Frustrating spins 1/2 on an 8-site fragment of the face-centred cubic lattice

All 8 sites have spin s = 1/2. H = Σ J Sᵢ·Sⱼ over 15 bonds:
J = 1 on 1–5, 2–5, 3–5, 3–6, 4–5, 5–7, 7–8
J = −1 on 2–3, 4–7, 5–6, 5–8
J = x on 1–2, 1–4, 2–4, 6–8
As x rises from 0, bound the first point x* at which the ground state's total spin changes.

Bounds are rounded outwards (lower ones down, upper ones up), and the intercepts and slopes of the states' lines are rounded up. Percentages come from the printed bounds.

Write H = A + xB. For x ≤ 0, Lieb–Mattis applies to the sublattices {1,2,3,4,7} and {5,6,8}, of spins 5×1/2 = 5/2 and 3×1/2 = 3/2, so S = 1. Let E be the lowest energy with S = 1, and F that of the other 4 sectors. Certified diagonalization (<0.1 s) gives, at x = 0:
S | multiplets | energy ≥ | slope ⟨B⟩ ≤
0 | 14 | −3.254 | −0.505
1 | 28 | −3.718 | 0.901
2 | 20 | −2.937 | 0.985
3 | 7 | −1.792 | 1.000
4 | 1 | 0.749 | 1.001

Split B into solvable pieces, with S(…) summing spins:
  0.5 S(1,2,4)² ≥ 0.5×(1/2)×(3/2) = 0.375
  S₆·S₈ ≥ −(1/2)×(1/2 + 1) = −0.75
Subtract the squares' s(s+1) terms, 1.5×0.75 = 1.125. So B ≥ 0.375 − 0.75 − 1.125 = −1.5. By Weyl, F ≥ −3.254 − 1.5x while E's state at x = 0 gives E ≤ −3.717 + 0.901x, so x* ≥ 0.463/2.401 ≥ 0.192.

E and F are concave, so they lie above their chords and below their states' lines ⟨A⟩ + x⟨B⟩. The spin holds while one of E's lines is under F's chords, and has changed once one of F's lines is under E's chords. A coarse scan first finds the spin changed at x = 0.5, so start there.
x = 0.5: E ≥ −3.292 with line −3.672 + 0.763x, and F ≥ −3.533 (S = 0) with line −3.229 − 0.605x.
  −3.717 + 0.901x minus F's chord is −0.463 at 0 and 0.2665 at 0.5, so x* ≥ 0.5×0.463/0.7295 ≥ 0.317.
  −3.229 − 0.605x minus E's chord is 0.489 at 0 and −0.2395 at 0.5, so x* ≤ 0.5×0.489/0.7285 ≤ 0.336.
x = 0.33: E ≥ −3.4283 with line −3.7055 + 0.8405x, and F ≥ −3.4323 (S = 0) with line −3.2427 − 0.5741x.
  −3.7055 + 0.8405x minus F's chord is −0.4515 at 0 and 0.004165 at 0.33, so x* ≥ 0.33×0.4515/0.455665 ≥ 0.3269.
  −3.2427 − 0.5741x minus E's chord is 0.4753 at 0 and −0.003853 at 0.33, so x* ≤ 0.33×0.4753/0.479153 ≤ 0.3274.

So 0.3269 ≤ x* ≤ 0.3274. The width is 0.15% of the lower end, and Weyl's bound reached 59% of that end. To first order in x, S = 0 would cross at (−3.254 + 3.718)/(0.901 + 0.505) ≈ 0.330. Classical spins start to cant near 0.381. Further diagonalization finds a ground state with S = 0 at x = 0.329, 0.5, 1, 1.5 and 2; S = 1 at x = 3, 5 and 10.